The hyperfine ground state of a trapped electron with 64 nuclei

A spin 1/2, S₁, has H = Σ A S₁·I (model values, MHz) with 6 × ³⁵Cl (I = 3/2, A = 60), 6 × ³⁵Cl (I = 3/2, A = 40), 8 × ¹⁹F (I = 1/2, A = 30), 8 × ³⁹K (I = 3/2, A = 24), 12 × ³⁹K (I = 3/2, A = 20) and 24 × ²³Na (I = 3/2, A = 15). Bound the lowest energy E₀.

Bounds are rounded outwards (lower ones down, upper ones up), term by term in the sums for δ. Errors come from the printed bounds.

E₀ is at least the sum of the minima of H's parts, and for spins a ≤ b a dot product lies between −a(b+1) and ab. Nucleus by nucleus, E₀ ≥ −6×60×(1/2)×(3/2 + 1) − 6×40×(1/2)×(3/2 + 1) − 8×30×(1/2)×(1/2 + 1) − 8×24×(1/2)×(3/2 + 1) − 12×20×(1/2)×(3/2 + 1) − 24×15×(1/2)×(3/2 + 1) = −1920.

Call the groups' total spins S₂ to S₇. A star of bonds has no sign problem, so by Perron–Frobenius the ground state has each at its largest size, K = 6×3/2 = 9 for S₂, 6×3/2 = 9 for S₃, 8×1/2 = 4 for S₄, 8×3/2 = 12 for S₅, 12×3/2 = 18 for S₆ and 24×3/2 = 36 for S₇. Lieb–Mattis gives its total spin, S = |9 + 9 + 4 + 12 + 18 + 36 − 1/2| = 175/2. The collinear state gives E₀ ≤ −(1/2)×(60×9 + 40×9 + 30×4 + 24×12 + 20×18 + 15×36) = −1104, and group by group E₀ ≥ −60×(1/2)×(9 + 1) − 40×(1/2)×(9 + 1) − 30×(1/2)×(4 + 1) − 24×(1/2)×(12 + 1) − 20×(1/2)×(18 + 1) − 15×(1/2)×(36 + 1) = −1198.5.

Slice the couplings into nested layers, each with one coupling to a sum of spins S(…):
  20 S₁·S₂ ≥ −20×(1/2)×(9 + 1) = −100
  10 S₁·S(2,3) ≥ −10×(1/2)×(18 + 1) = −95
  6 S₁·S(2,3,4) ≥ −6×(1/2)×(22 + 1) = −69
  4 S₁·S(2,3,4,5) ≥ −4×(1/2)×(34 + 1) = −70
  5 S₁·S(2…6) ≥ −5×(1/2)×(52 + 1) = −132.5
  15 S₁·S(2…7) ≥ −15×(1/2)×(88 + 1) = −667.5
So E₀ ≥ −1134.

For spin 1/2 and A > 0 the ground state has every group up and the central spin down, mixed with single flip-flops. Its energy is −ΣAK/2 − δ, where the secular equation reads δ = Σ A²K/(2ΣAK + 2δ − A). Here 2ΣAK = 4416 and A²K = 60²×9 = 32400, 40²×9 = 14400, 30²×4 = 3600, 24²×12 = 6912, 20²×18 = 7200, 15²×36 = 8100. The right side falls with δ, so upper and lower bounds alternate, starting from half the largest A:
  δ ≤ 30 gives δ ≥ 32400/4416 + 14400/4436 + 3600/4446 + 6912/4452 + 7200/4456 + 8100/4461 ≥ 7.33 + 3.24 + 0.8 + 1.55 + 1.61 + 1.81 = 16.34
  δ ≥ 16.34 gives δ ≤ 32400/4388.68 + 14400/4408.68 + 3600/4418.68 + 6912/4424.68 + 7200/4428.68 + 8100/4433.68 ≤ 7.39 + 3.27 + 0.82 + 1.57 + 1.63 + 1.83 = 16.51
  δ ≤ 16.51 gives δ ≥ 32400/4389.02 + 14400/4409.02 + 3600/4419.02 + 6912/4425.02 + 7200/4429.02 + 8100/4434.02 ≥ 7.382 + 3.266 + 0.814 + 1.562 + 1.625 + 1.826 = 16.475
  δ ≥ 16.475 gives δ ≤ 32400/4388.95 + 14400/4408.95 + 3600/4418.95 + 6912/4424.95 + 7200/4428.95 + 8100/4433.95 ≤ 7.383 + 3.267 + 0.815 + 1.563 + 1.626 + 1.827 = 16.481
So E₀ ≥ −(4416/4 + 16.481) = −1120.481, and E₀ ≤ −1120.475.

From above, couple spins of sizes a and b to c (a ⊗ b → c), step by step. In a coupled state Sᵢ acts as gᵢS(X) (projection theorem), with g = 1 at first. Joining X to Y adds the energy G times the product S(X)·S(Y), where G = Σ A gᵢgⱼ over the bonds between them:
  Align S(2…7) to 88: g = 1/22 for spin 4, 9/88 for spin 9, 3/22 for spin 12, 9/44 for spin 18 and 9/22 for spin 36.
  S₁ with S(2…7), 1/2 ⊗ 88 → 175/2: product (7743.75 − 0.75 − 7832)/2 = −44.5, G = 60×(9/88) + 40×(9/88) + 30×(1/22) + 24×(3/22) + 20×(9/44) + 15×(9/22) = 276/11, energy −12282/11.
So E₀ ≤ −12282/11, with S = 175/2.

Diagonalizing 7 states certifies −1120.4775 ≤ E₀ ≤ −1120.4774 MHz. Measured from the upper end, and relative to the 16.4774 that it gains below the collinear state, the errors are 4852% for nuclei, 474% for groups, 82% for layers, 0.022% for δ's lower bound on E₀ and 24% for the coupled state. At total Sᶻ = 175/2, ⟨Sᶻ⟩ ≈ −0.493 for S₁, 8.997 for S₂, 8.999 for S₃, 4.000 for S₄, 11.999 for S₅, 17.999 for S₆ and 35.999 for S₇.